Two-electron density-matrix bounds for H₂BSeH, (8e, 7o)

The model geometry is planar Cs, with these bond lengths in Å: B–Se 1.90; B–H1 1.20; B–H2 1.20; Se–H3 1.47. Angles: H1–B–Se 116°, H2–B–Se 121°, H3–Se–B 98°. Dihedral: H1–B–Se–H3 180°. H is the Coulomb Hamiltonian of 8 electrons in the 7 natural orbitals of a ¹A′ CASSCF/cc-pVDZ solution, with 17 inner orbitals (13 a′, 4 a″) kept full. This finite model is defined by its integrals in double precision, and its lower bounds say nothing about the continuum.

Orbitals (Cs labels; main atomic weights):
1 (a′): σ(B–Se); Se 4s 70%, Se 4p 15%
2 (a′): σ(B–H1); H1 1s 49%, B 2p 35%
3 (a″): π(B–Se); Se 4p 87%, B 2p 13%
4 (a′): σ(B–Se); Se 4p 67%, B 2p 20%
5 (a″): π*(B–Se); B 2p 57%, Se 4p 11%, non-valence 32%
6 (a′): σ*(B–Se); Se 4p 31%, B 2p 22%, B 2s 19%, non-valence 20%
7 (a′): σ*(B–H1); H1 1s 49%, B 2p 30%

The determinant Φ with occupations |2222000⟩ lies at −2426.2490 hartree. E is H's lowest singlet eigenvalue, in millihartree (mEh) from there, and −E will be called the correlation energy. How closely does each positivity condition bound E, and what does it forbid?

Energy bounds are rounded outwards (lower ones down, upper ones up). The gaps and percentages that follow come from the printed numbers, and are rounded down where marked ≥.

⟨H⟩ is linear in the one- and two-electron density matrices (the moments), so its minimum under conditions that every state obeys is a lower bound, here certified in interval arithmetic. The minimizing moments are called the optimum. With annihilators a, occupations n = a†a and their total N, ⟨B†B⟩ ≥ 0 for any linear combination B of monomials aa (D), a†a† (Q) or a†a (G). For aaa (T1) or a†aa (T2), the three-electron terms cancel in ⟨B†B + BB†⟩ ≥ 0. The moments are spin-invariant, and obey the sum rules ⟨X(N − 8)⟩ = ⟨XS_z⟩ = 0 for X = 1 or a†a. So the 8 electrons form 10 singlet and 18 triplet pairs, and the 6 holes 6 and 9. The 365 distinct moments fill blocks of these sizes.
operators | A′ | A″
D, Q, spin 0 | 18 | 10
D, Q, spin 1 | 11 | 10
G, spin 0 | 29 | 20
G, spin 1 | 29 | 20
T1, spin 1/2 | 60 | 52
T1, spin 3/2 | 15 | 20
T2, spin 1/2 | 185 | 158
T2, spin 3/2 | 75 | 72

H couples Φ by V = 131 mEh to a function with occupations |2211110⟩ that lies Δ = 1127 above it, so those two alone reach about Δ/2 − √(V² + Δ²/4) = −15. Full CI (260 ¹A′ functions) gives a state Ψ with the leading weights |2222000⟩ 0.966, |2211110⟩ 0.0098, |2022002⟩ 0.0073, |2220020⟩ 0.0057, |2202200⟩ 0.0050, |2220200⟩ 0.0022 and occupations 1.998, 1.982, 1.978, 1.972, 0.026, 0.026, 0.017. Ψ proves E ≤ −47.6750 and is numerically exact, so a lower bound's gap to that is its own slack. Among cheaper upper bounds, CISD (51 functions) gives −46.21, CISDT (134 functions) gives −46.62 and CISDTQ (222 functions) gives −47.6582.

In the ladder, Pauli caps each spin orbital at one electron. An eigenvalue is the least value of a condition's mean square over B with coefficients of norm 1, and the last column has those below −10⁻⁵ of the next two conditions, at each optimum.
conditions | E ≥ | gap | gap over −E | seconds | eigenvalues
D | −3556 | 3508.325 | 7359% | 0.1 | Q −3.0, G −12
D+Pauli | −2261 | 2213.325 | 4643% | 0.1 | Q −1.0, G −5.5
DQ | −170.3 | 122.625 | 257% | 0.2 | G −0.58, T1 −0.12
DG | −56.42 | 8.745 | 18% | 0.2 | Q −0.026, T1 −0.022
DQG | −50.98 | 3.305 | 6.9% | 0.3 | T1 −0.0035, T2 −0.0051
DQG+T1 | −48.745 | 1.070 | 2.2% | 0.6 | T2 −0.00098
DQG+T2 | −47.7471 | 0.0721 | 0.15% | 2.4 | –
DQG+T1+T2 | −47.7470 | 0.0720 | 0.15% | 2.7 | –

D alone lets orbital 2 [σ(B–H1)] hold 3.84 electrons, and Pauli closes 37% of the D gap.

The D+Pauli optimum violates Q, for example on orbital 2 [σ(B–H1)]. For B = a†₂↑a†₂↓, B†B = (1−n₂↑)(1−n₂↓) = 1 − n₂↑ − n₂↓ + n₂↑n₂↓ has the mean 0.008 in Ψ, but −0.993 in that optimum. In all, Q closes 94% of the D+Pauli gap. Imposing this inequality alone gives E ≥ −1822, or 21% of the gain from Q.

The DQ optimum violates G, for example on orbitals 5 [π*(B–Se)] and 6 [σ*(B–Se)]. Take B₁ = a†₆↓a₅↓ and B₂ = a†₅↑a₆↑.
rounded mean of | Ψ | DQ
B₁†B₁ = n₅↓(1−n₆↓) = n₅↓ − n₅↓n₆↓ | 0.010 | 0.002
B₂†B₂ = (1−n₅↑)n₆↑ = n₆↑ − n₅↑n₆↑ | 0.010 | 0.000
B₁†B₂ = a†₅↓a₆↓a†₅↑a₆↑ = a†₅↑a†₅↓a₆↓a₆↑ | 0.005 | 0.032
In the last column B₂ has a mean square of about zero, which by Cauchy–Schwarz leaves no room for such a cross term. For B = B₁ − B₂, ⟨B†B⟩ = 0.002 + 0.000 − 2×0.032 = −0.062, against 0.010 in Ψ. In all, G closes 97% of the DQ gap. Imposing this 2×2 block alone gives E ≥ −167.4, or 2.4% of the gain from G. All of G on these 2 orbitals gives E ≥ −166.2, or 3.4% of that gain.

The DG optimum violates Q, for example on orbitals 3 [π(B–Se)] and 5 [π*(B–Se)]. Take B₁ = a†₅↑a†₅↓ and B₂ = a†₃↑a†₃↓.
rounded mean of | Ψ | DG
B₁†B₁ = (1−n₅↑)(1−n₅↓) = 1 − n₅↑ − n₅↓ + n₅↑n₅↓ | 0.981 | 0.980
B₂†B₂ = (1−n₃↑)(1−n₃↓) = 1 − n₃↑ − n₃↓ + n₃↑n₃↓ | 0.006 | 0.001
B₁†B₂ = a₅↓a₅↑a†₃↑a†₃↓ = a†₃↑a†₃↓a₅↓a₅↑ | −0.071 | −0.085
In the last column the cross term's size exceeds the Cauchy–Schwarz limit √(0.980×0.001) = 0.031. For B = B₁ + 8B₂, ⟨B†B⟩ = 0.980 + 64×0.001 − 16×0.085 = −0.316, against 0.229 in Ψ. In all, Q closes 62% of the DG gap. Imposing this 2×2 block alone gives E ≥ −56.21, or 3.9% of the gain from Q. All of Q on these 2 orbitals gives E ≥ −56.21, or 3.9% of that gain.

The DQG optimum violates T1, for example on orbitals 2 [σ(B–H1)], 6 [σ*(B–Se)] and 7 [σ*(B–H1)]. For B = a₇↑a₆↑a₂↓ (braces are anticommutators), {B†, B} = n₂↓n₆↑n₇↑ + (1−n₂↓)(1−n₆↑)(1−n₇↑) = 1 − n₂↓ − n₆↑ − n₇↑ + n₂↓n₆↑ + n₂↓n₇↑ + n₆↑n₇↑ has the mean 0.0005 in Ψ, but −0.0010 in that optimum. In all, T1 closes 68% of the DQG gap. Imposing this inequality alone gives E ≥ −50.93, or 2.2% of the gain from T1. All of T1 on these 3 orbitals gives E ≥ −50.90, or 3.6% of that gain.

The DQG optimum violates T2, for example on orbitals 3 [π(B–Se)], 4 [σ(B–Se)], 5 [π*(B–Se)] and 6 [σ*(B–Se)]. Take B₁ = a†₅↓a₅↑a₄↑ and B₂ = a†₆↓a₅↑a₃↑.
rounded mean of | Ψ | DQG
{B₁†, B₁} = n₄↑n₅↑(1−n₅↓) + (1−n₄↑)(1−n₅↑)n₅↓ = n₅↓ + n₄↑n₅↑ − n₄↑n₅↓ − n₅↑n₅↓ | 0.0052 | 0.0039
{B₂†, B₂} = n₃↑n₅↑(1−n₆↓) + (1−n₃↑)(1−n₅↑)n₆↓ | 0.0032 | 0.0014
{B₁†, B₂} = −[n₅↑ + (1−n₅↑)]a†₄↑a†₆↓a₅↓a₃↑ = −a†₄↑a†₆↓a₅↓a₃↑ | −0.0034 | −0.0044
In the last column the cross term's size exceeds the Cauchy–Schwarz limit √(0.0039×0.0014) = 0.0023. For B = B₁ + B₂, ⟨B†B + BB†⟩ = 0.0039 + 0.0014 − 2×0.0044 = −0.0035, against 0.0016 in Ψ. In all, T2 closes 98% of the DQG gap. Imposing this 2×2 block alone gives E ≥ −50.77, or 6.5% of the gain from T2. All of T2 on these 4 orbitals gives E ≥ −50.49, or 15% of that gain.

The DQG+T1 optimum violates T2, for example on orbitals 1 [σ(B–Se)], 2 [σ(B–H1)], 6 [σ*(B–Se)] and 7 [σ*(B–H1)]. Take B₁ = a†₂↓a₇↓a₁↑ and B₂ = a†₁↓a₆↓a₁↑.
rounded mean of | Ψ | DQG+T1
{B₁†, B₁} = n₁↑(1−n₂↓)n₇↓ + (1−n₁↑)n₂↓(1−n₇↓) = n₂↓ − n₁↑n₂↓ + n₁↑n₇↓ − n₂↓n₇↓ | 0.00922 | 0.00927
{B₂†, B₂} = n₁↑(1−n₁↓)n₆↓ + (1−n₁↑)n₁↓(1−n₆↓) | 0.00025 | 0.00001
{B₁†, B₂} = −[n₁↑ + (1−n₁↑)]a†₁↓a†₇↓a₆↓a₂↓ = −a†₁↓a†₇↓a₆↓a₂↓ | 0.00061 | 0.00075
In the last column the cross term's size exceeds the Cauchy–Schwarz limit √(0.00927×0.00001) = 0.00030. For B = B₁ − 8B₂, ⟨B†B + BB†⟩ = 0.00927 + 64×0.00001 − 16×0.00075 = −0.00209, against 0.01546 in Ψ. In all, T2 closes 93% of the DQG+T1 gap. Imposing this 2×2 block alone gives E ≥ −48.738, or 0.7% of the gain from T2. All of T2 on these 4 orbitals gives E ≥ −48.712, or 3.3% of that gain.

The optima's moments, here and above, are uncertified. In this selection, n with no arrow counts both spins, and S is an orbital's spin.
rounded mean of | Ψ | DQG+T1+T2 | DQG+T1 | DQG | DQ
n₁ | 1.998 | 1.998 | 1.998 | 1.997 | 1.994
n₂ | 1.982 | 1.982 | 1.981 | 1.981 | 1.925
n₃ | 1.978 | 1.978 | 1.977 | 1.975 | 1.900
n₄ | 1.972 | 1.972 | 1.971 | 1.971 | 1.900
n₅ | 0.026 | 0.027 | 0.028 | 0.029 | 0.104
n₆ | 0.026 | 0.026 | 0.027 | 0.028 | 0.101
n₇ | 0.017 | 0.018 | 0.018 | 0.019 | 0.076
a†₇↑a†₇↓a₂↓a₂↑ | −0.086 | −0.086 | −0.087 | −0.088 | −0.164
a†₆↑a†₆↓a₄↓a₄↑ | −0.076 | −0.076 | −0.077 | −0.076 | −0.216
a†₅↑a†₅↓a₃↓a₃↑ | −0.071 | −0.071 | −0.072 | −0.070 | −0.218
S₄·S₆ | −0.008 | −0.008 | −0.008 | −0.008 | 0.000
S₃·S₅ | −0.008 | −0.008 | −0.008 | −0.007 | −0.004

So −47.7470 ≤ E ≤ −47.6750. CISD provably holds at least 46.21/50.98 ≥ 90.6% of the correlation energy by DQG, and 46.21/47.7470 ≥ 96.7% by DQG+T1+T2.